Free energy of the Blume–Capel model on a two-dimensional net with coordination 2, 4 and 6

The infinite net has sites A, B, C and D in each cell (x,y). The bonds are A–C, A–C(0,−1), A–D, A–D(0,−1), B–D, B–D(0,−1), C–D, C–D(−1,0) and their translates, where a bare letter means cell 0. Each site has a spin σ = +1, 0 or −1. The Boltzmann weight has a factor (3/5)^(σᵢσⱼ) for each bond and (2/3)^(σᵢ²) for each site. Z sums these weights on a box of N sites with free boundaries. Bound p = lim (ln Z)/N, which is −βf per site.

Bounds are rounded outwards (lower ones down, upper ones up). Gaps and percentages come from the printed numbers.

Give the states +, 0, − independent probabilities (2/7, 3/7, 2/7) on every site. By Gibbs–Bogoliubov, p is at least any state's entropy plus its mean log weight, here 1.07899 + (4/7) ln(2/3), so p ≥ 0.8472.

Order the sites by y, then x, then letter, and write the weight as a product of one factor W per site, which depends on that site and on a few earlier ones, its shield. Summing over the last site turns its W into a number R(shield), and so on backwards, so each site multiplies Z by between min R and max R. Moving a positive factor from some sites in one W to their translates in another leaves p unchanged, and can make R more even. Each site is numbered 0, and its shield 1, 2, … is the first k of its list, but always includes those before the semicolon, with which it interacts.
A: D(0,−1), C(0,−1); D(−1,0), D(1,−1), C(1,−1), C(−1,0)
B: D(0,−1); A, D(−1,0), D(1,−1), C(1,−1), D(2,−1)
C: A, D(−1,0); B, D(1,−1), C(1,−1), C(−1,0)
D: C, B, A; D(1,−1), C(1,−1), D(−1,0)
Shield states are listed up to reversing all spins.

With nothing moved, only the sites that interact with site 0 matter.
A: W = (3/5)^(σ₀σ₁ + σ₀σ₂) · (2/3)^(σ₀²), so R(++) = 6/25 + 1 + 50/27 = 2087/675, R(+0) = R(0+) = 2/5 + 1 + 10/9 = 113/45, R(+−) = R(00) = 2×2/3 + 1 = 7/3.
B: W = (3/5)^(σ₀σ₁) · (2/3)^(σ₀²), so R(+) = 2/5 + 1 + 10/9 = 113/45, R(0) = 2×2/3 + 1 = 7/3.
C: W = (3/5)^(σ₀σ₁ + σ₀σ₂) · (2/3)^(σ₀²), so R(++) = 6/25 + 1 + 50/27 = 2087/675, R(+0) = R(0+) = 2/5 + 1 + 10/9 = 113/45, R(+−) = R(00) = 2×2/3 + 1 = 7/3.
D: W = (3/5)^(σ₀σ₁ + σ₀σ₂ + σ₀σ₃) · (2/3)^(σ₀²), so R(+++) = 0.144 + 1 + 3.086 = 4.230, R(++0) = R(+0+) = R(0++) = 0.240 + 1 + 1.852 = 3.092, R(+0−) = R(+−0) = R(0+−) = R(000) = 2×0.6667 + 1 ≈ 2.333, and otherwise R = 2.511.
Hence, rounding outwards, 7/3 × 7/3 × 7/3 × 2.333 ≤ e^(4p) ≤ 2087/675 × 113/45 × 2087/675 × 4.231, and 0.847 ≤ p ≤ 1.156.

At k = 1, move factors from 2 of A to 0 of C; 1 of A to 0 of D; 1 of B to 0 of D; 1,2 of A to 0,1 of D and 1,3 of D to 0,1 of C.
A: W = (3/5)^(σ₀σ₁ + σ₀σ₂) · (2/3)^(σ₀²) · (12/13)^(σ₁² + σ₂²) · (6/7)^(σ₁σ₂), so R(++) = 0.1753 + 0.7303 + 1.3525 ≈ 2.258, R(+0) = R(0+) = 0.369 + 0.923 + 1.026 = 2.318, R(+−) = 2×0.663 + 0.994 = 2.320, R(00) = 2×0.6667 + 1 ≈ 2.333.
B: W = (3/5)^(σ₀σ₁) · (2/3)^(σ₀²) · (12/13)^(σ₁²), so R(+) = 24/65 + 12/13 + 40/39 = 452/195, R(0) = 2×2/3 + 1 = 7/3.
C: W = (3/5)^(σ₀σ₁ + σ₀σ₂) · (2/3)^(σ₀²) · (13/12)^(σ₀²) · (6/5)^(σ₀σ₁), so R(++) = 0.312 + 1 + 1.672 = 2.984, R(+0) = 0.520 + 1 + 1.003 = 2.523, R(+−) = 0.867 + 1 + 0.602 = 2.469, R(0+) = 0.433 + 1 + 1.204 = 2.637, R(00) = 2×0.722 + 1 = 2.444.
D: W = (3/5)^(σ₀σ₁ + σ₀σ₂ + σ₀σ₃) · (2/3)^(σ₀²) · (13/12)^(2σ₀²) · (7/6)^(σ₀σ₁) · (5/6)^(σ₁σ₃), so R(+++) = 0.1643 + 0.8333 + 2.5873 ≈ 3.585, R(++0) = 3.191, R(++−) = 3.198, R(+0+) = 2.660, R(+00) = 2.665, R(+0−) = 3.100, R(+−+) = 0.4564 + 0.8333 + 0.9314 ≈ 2.221, R(+−0) = 2.583, R(+−−) = 3.508, R(0++) = 3.455, R(0+0) = R(00+) = 2.773, R(0+−) = R(000) = 2.565.
Hence, rounding outwards, 2.258 × 452/195 × 2.444 × 2.221 ≤ e^(4p) ≤ 2.334 × 7/3 × 2.984 × 3.585, and 0.836 ≤ p ≤ 1.017.

At k = 2, move factors from 1 of A to 0 of D; 1 of B to 0 of D; 3 of D to 0 of A; 1,2 of A to 0,1 of D; 1,2 of B to 1,0 of A; 2,3 of D to 0,2 of B and 1,3 of D to 0,1 of C.
A: W = (3/5)^(σ₀σ₁ + σ₀σ₂) · (2/3)^(σ₀²) · (10/11)^(σ₁²) · (15/14)^(σ₀²) · (6/7)^(σ₁σ₂) · (21/22)^(σ₀σ₁), so R(++) = 0.191 + 0.779 + 1.620 = 2.590, R(+0) = 0.372 + 0.909 + 1.134 = 2.415, R(+−) = 0.7231 + 1.0606 + 0.7937 ≈ 2.577, R(0+) = 0.429 + 1 + 1.190 = 2.619, R(00) = 2×0.7143 + 1 ≈ 2.429.
B: W = (3/5)^(σ₀σ₁) · (2/3)^(σ₀²) · (12/13)^(σ₁²) · (22/21)^(σ₁σ₂) · (8/7)^(σ₀σ₂), so R(++) = 0.442 + 0.967 + 0.940 = 2.349, R(+0) = 0.369 + 0.923 + 1.026 = 2.318, R(+−) = 0.308 + 0.881 + 1.119 = 2.308, R(0+) = 0.762 + 1 + 0.583 = 2.345, R(00) = 2×0.6667 + 1 ≈ 2.333.
C: W = (3/5)^(σ₀σ₁ + σ₀σ₂) · (2/3)^(σ₀²) · (9/8)^(σ₀σ₁), so R(++) = 0.270 + 1 + 1.646 = 2.916, R(+0) = 0.450 + 1 + 0.988 = 2.438, R(+−) = 0.750 + 1 + 0.593 = 2.343, R(0+) = 0.400 + 1 + 1.111 = 2.511, R(00) = 2×0.6667 + 1 ≈ 2.333.
D: W = (3/5)^(σ₀σ₁ + σ₀σ₂ + σ₀σ₃) · (2/3)^(σ₀²) · (11/10)^(σ₀²) · (13/12)^(σ₀²) · (14/15)^(σ₃²) · (7/6)^(σ₀σ₁) · (7/8)^(σ₂σ₃) · (8/9)^(σ₁σ₃), so R(+++) = 3.160, R(++0) = 3.225, R(++−) = 0.667 + 1.200 + 1.362 = 3.229, R(+0+) = 2.676, R(+00) = 2.691, R(+0−) = 2.738, R(+−+) = 0.527 + 0.948 + 1.076 = 2.551, R(+−0) = 2.608, R(+−−) = 2.713, R(0++) = 2.852, R(0+0) = 2.801, R(0+−) = 2.761, R(00+) = 2.614, R(000) = 2.589.
Hence, rounding outwards, 2.414 × 2.308 × 2.333 × 2.551 ≤ e^(4p) ≤ 2.620 × 2.350 × 2.917 × 3.230, and 0.875 ≤ p ≤ 1.016.

Next, arbitrary moved factors are optimized for each side separately, the lower one by a local search. The upper bound is then the Markov entropy decomposition, which replaces the entropy per site by that of a site given its shield. Gaps are relative to Δ = p − 0.8283, the gain over uniformly random states, which is 0.102 at the midpoint of the best bounds.
k | shield states | p ≥ | p ≤ | gap/Δ | time
1 | 26 | 0.882 | 0.965 | 81% | 0.2 s
2 | 29 | 0.898 | 0.960 | 61% | 0.2 s
3 | 56 | 0.924 | 0.937 | 13% | 0.2 s
4 | 164 | 0.925 | 0.936 | 11% | 0.4 s
5 | 488 | 0.9295 | 0.9315 | 2.0% | 0.9 s
6 | 1,460 | 0.93018 | 0.93109 | 0.89% | 5 s

The Bethe approximation, 0.9424, lies 11% of Δ above the best upper bound. At k = 5, the upper bound is 1.156 with nothing moved, 1.0566 with one-site factors, 0.9327 with pairs, 0.9316 with triples and 0.9315 with four-site factors, as with all factors.

The local distribution that attains the k = 6 upper bound has, uncertified, ⟨σᵢσⱼ⟩ = −0.172 and ⟨σᵢ²⟩ = 0.637, against 0 and 0.571 in the product state. With the weight (2/3)^(σᵢ²) changed to w^(σᵢ²), w = 20/33 gives p ≤ 0.87151 and w = 11/15 gives p ≤ 0.99299. As p is convex in ln w, with slope ⟨σᵢ²⟩, chords to p ≥ 0.93018 prove 0.615 ≤ ⟨σᵢ²⟩ ≤ 0.660, averaged over sites.